A donor in a square quantum well in a strong magnetic field

A unit charge sits at the origin, and the electron is kept to 0 < z < 1 by hard walls, with no image forces. In effective atomic units the nonrelativistic electron has H = ½(p + A)² − 100 − 1/r, with A = 100(−y, x, 0), so B = 200, and the lowest Landau level is at 0. In the 3D continuum, enclose E, the lowest level with L_z = −1.

Bounds, including those on constants and percentages, are rounded outwards (lower ones down, upper ones up), as are the least and greatest depths. Gaps and percentages come from the printed numbers.

Since 1/r ≤ 1/z, one-dimensional hydrogen gives E ≥ −1/2. Binding is measured from the empty well's lowest level, ½π² ≈ 4.934802.

The Landau level n costs 200n. Let Vₙ(z) be the attraction's element between levels 0 and n. A unit charge at the origin has V₀ = 10·[(1 − 2ζ²)g + 2ζ]/2, with ζ = 10·|z| and g = √π exp(ζ²) erfc ζ. That peaks at ½√(100π) ≤ 8.87, where (Vₙ/V₀)² = 1/8, 3/64 and 25/1024 for n = 1, 2, 3, and falls as 1/|z| − 0.01/|z|³. On n ≥ 1, a computed matrix norm gives 1/r ≤ 0.73n√B, so the attraction and E use at most 0.73/√200 + 4.9349/200 ≤ 0.077 of those levels' cost. Completing the square on them puts E between the lowest levels of the 1D wells V₀ and
  W = V₀ + Y/0.923,  Y = Σ Vₙχₙ over all n ≥ 1.
Freezing z gives χₙ = Vₙ/(200n), and Schur's test allows the smoothed χₙ = (200n + ½p_z²)⁻¹Vₙ, taken on the whole line. The table's Y is summed from unrounded Vₙ.
z | axial attraction | V₀ | V₁ | V₂ | frozen Y | smoothed Y
0 | ∞ | 8.86 | 3.13 | 1.9 | 0.066 | 0.048
0.025 | 40.0 | 8.47 | 2.77 | 1.6 | 0.048 | 0.039
0.05 | 20.0 | 7.73 | 2.17 | 1.1 | 0.028 | 0.025
0.1 | 10.0 | 6.21 | 1.23 | 0.46 | 0.0082 | 0.0092
0.2 | 5.00 | 4.16 | 0.422 | 0.091 | 9.1e-4 | 0.0012
0.5 | 2.00 | 1.93 | 0.0480 | 0.0029 | 1.2e-5 | 1.3e-5

The nodes of u″ = −q²u, q² = 2(depth + ε), count the levels below ε. Take ε = 2.51 with the frozen W's greatest depth in each step, and ε = 2.83 with V₀'s least. Start from u(0) = 0, and carry q and u′/u unrounded.
z | greatest | q | final u′/u | least | q | final u′/u
0 to 0.1 | 8.94 | 4.79 | 9.22 | 6.2 | 4.25 | 9.39
0.1 to 0.15 | 6.23 | 4.18 | 5.68 | 5.02 | 3.96 | 5.82
0.15 to 0.19 | 5.04 | 3.89 | 4.13 | 4.3 | 3.78 | 4.25
0.19 to 0.23 | 4.32 | 3.70 | 3.07 | 3.74 | 3.62 | 3.18
0.23 to 0.26 | 3.76 | 3.54 | 2.46 | 3.4 | 3.53 | 2.56
0.26 to 0.3 | 3.42 | 3.44 | 1.80 | 3.02 | 3.42 | 1.89
0.3 to 0.34 | 3.04 | 3.33 | 1.27 | 2.72 | 3.33 | 1.34
0.34 to 0.38 | 2.74 | 3.24 | 0.803 | 2.47 | 3.26 | 0.870
0.38 to 0.43 | 2.48 | 3.16 | 0.288 | 2.21 | 3.17 | 0.346
0.43 to 0.47 | 2.22 | 3.08 | −0.0913 | 2.03 | 3.12 | −0.0439
0.47 to 0.53 | 2.05 | 3.02 | −0.648 | 1.82 | 3.05 | −0.610
0.53 to 0.59 | 1.83 | 2.95 | −1.22 | 1.64 | 2.99 | −1.20
0.59 to 0.66 | 1.66 | 2.89 | −1.99 | 1.48 | 2.94 | −1.98
0.66 to 0.76 | 1.49 | 2.83 | −3.53 | 1.29 | 2.87 | −3.54
0.76 to 1 | 1.3 | 2.76 | −2210 | 0.99 | 2.76 | 2840 (after a node)
With 0 and 1 nodes, 2.51 ≤ E ≤ 2.83.

With fine steps, and χ₁ to χ_N smoothed and used in the trial f(z)(|0⟩ + Σχₙ|n⟩):
N | lower | upper | gap/binding | seconds
0 | 2.68021 | 2.68077 | 0.025% | 0.08
1 | 2.68016 | 2.68055 | 0.017% | 0.08
3 | 2.68016 | 2.68053 | 0.016% | 0.08
10 | 2.68016 | 2.68053 | 0.016% | 0.07
Relative gaps use the electron's binding energy at the best upper bound, 2.254272. The adiabatic approximation, which keeps V₀ alone, has its level between 2.68060 and 2.68077. So the fine steps account for a gap of at most 0.0076%, and that approximation misses between 0.0031% and 0.025% of the binding. The binding energy is overstated 2.4 times by 1/r ≤ 1/z.

The adiabatic state has ⟨V₀⟩ ≈ 2.31, ⟨z⟩ ≈ 0.48 and √⟨z²⟩ ≈ 0.512 (uncertified), and rms distance from the axis √(4/200) ≈ 0.141.

Varying the lower wall's z at fixed width:
lower wall's z | lower | upper
0 | 2.68016 | 2.68053
−0.125 | 1.71902 | 1.71981
−0.25 | 0.4788 | 0.4801
−0.375 | −0.4347 | −0.4332
−0.5 | −0.7468 | −0.7452